Envelope bounds from Coulomb and oscillator tangents

(a) A particle in two dimensions has H = −∇² + V with V = r + ln r (ħ²/2m = 1). E(n, ℓ) is the level with n radial nodes and angular momentum ℓ. Enclose E(0, 0), E(1, 2) and E(1, 5).
(b) As in (a), with V = 8r + ln r.

Bounds are rounded outwards (lower ones down, upper ones up). Percentage gaps come from the rounded numbers as printed.

(a) Here V′ = 1 + 1/r, and
  (r²V′)′ = 2r + 1 ≥ 0
  (V′/r)′ = −1/r² − 2/r³ ≤ 0
So V is convex in −1/r and concave in r². It lies above each tangent A − Z/r, with levels A − Z²/(2n + 2ℓ + 1)², and below each tangent B + ω²r², with levels B + ω(4n + 2ℓ + 2).

E(0, 0). The best Coulomb contact solves r³V′ = 1/2, near r = 0.565. At r = 1/2, Z = r²V′ = 3/4 and A = V + rV′ = 2 − ln 2, so E ≥ 2 − ln 2 − (3/4)² = 23/16 − ln 2 > 0.74. For the oscillator r³V′ = 2 near 1.00. At r = 1, ω² = V′/(2r) = 1 and B = V − rV′/2 = 0, so E ≤ 2√1 = 2.

E(1, 2). The best Coulomb contact solves r³V′ = 49/2, near r = 2.61. At r = 5/2, Z = r²V′ = 35/4 and A = V + rV′ = 6 + ln(5/2), so E ≥ 6 + ln(5/2) − (5/4)² = 71/16 + ln(5/2) > 5.35. For the oscillator r³V′ = 50 near 3.38. At r = 7/2, ω² = V′/(2r) = 9/49 and B = V − rV′/2 = 5/4 + ln(7/2), so E ≤ 5/4 + ln(7/2) + 10√(9/49) = 155/28 + ln(7/2) < 6.79.

E(1, 5). The best Coulomb contact solves r³V′ = 169/2, near r = 4.08. At r = 4, Z = r²V′ = 20 and A = V + rV′ = 9 + ln 4, so E ≥ 9 + ln 4 − (20/13)² = 1121/169 + ln 4 > 8.01. For the oscillator r³V′ = 128 near 4.73. At r = 5, ω² = V′/(2r) = 3/25 and B = V − rV′/2 = 2 + ln 5, so E ≤ 2 + ln 5 + 16√(3/25) < 9.16.

The bounds, and their gap as a share of the state's kinetic energy, are
level | lower | upper | numerical (uncertified) | kinetic energy (uncertified) | gap
E(0, 0) | 0.74 | 2.00 | 1.566 | 0.953 | 132%
E(1, 2) | 5.35 | 6.79 | 6.366 | 2.10 | 69%
E(1, 5) | 8.01 | 9.16 | 8.812 | 2.78 | 41%

(b) Here V′ = 8 + 1/r, and
  (r²V′)′ = 16r + 1 ≥ 0
  (V′/r)′ = −8/r² − 2/r³ ≤ 0
So V is convex in −1/r and concave in r².

E(0, 0). The best Coulomb contact solves r³V′ = 1/2, near r = 0.359. At r = 1/3, Z = r²V′ = 11/9 and A = V + rV′ = 19/3 − ln 3, so E ≥ 19/3 − ln 3 − (11/9)² = 392/81 − ln 3 > 3.7. For the oscillator r³V′ = 2 near 0.591. At r = 2/3, ω² = V′/(2r) = 57/8 and B = V − rV′/2 = 13/6 + ln(2/3), so E ≤ 13/6 + ln(2/3) + 2√(57/8) < 7.1.

E(1, 2). The best Coulomb contact solves r³V′ = 49/2, near r = 1.41. At r = 3/2, Z = r²V′ = 39/2 and A = V + rV′ = 25 + ln(3/2), so E ≥ 25 + ln(3/2) − (39/14)² > 17.6. For the oscillator r³V′ = 50 near 1.80. At r = 2, ω² = V′/(2r) = 17/8 and B = V − rV′/2 = 15/2 + ln 2, so E ≤ 15/2 + ln 2 + 10√(17/8) < 22.8.

E(1, 5). The best Coulomb contact solves r³V′ = 169/2, near r = 2.15. At r = 9/4, Z = r²V′ = 171/4 and A = V + rV′ = 37 + ln(9/4), so E ≥ 37 + ln(9/4) − (171/52)² > 26.9. For the oscillator r³V′ = 128 near 2.48. At r = 5/2, ω² = V′/(2r) = 42/25 and B = V − rV′/2 = 19/2 + ln(5/2), so E ≤ 19/2 + ln(5/2) + 16√(42/25) < 31.2.

The bounds, and their gap as a share of the state's kinetic energy, are
level | lower | upper | numerical (uncertified) | kinetic energy (uncertified) | gap
E(0, 0) | 3.7 | 7.1 | 6.18 | 2.66 | 128%
E(1, 2) | 17.6 | 22.8 | 21.50 | 7.35 | 71%
E(1, 5) | 26.9 | 31.2 | 30.11 | 10.1 | 43%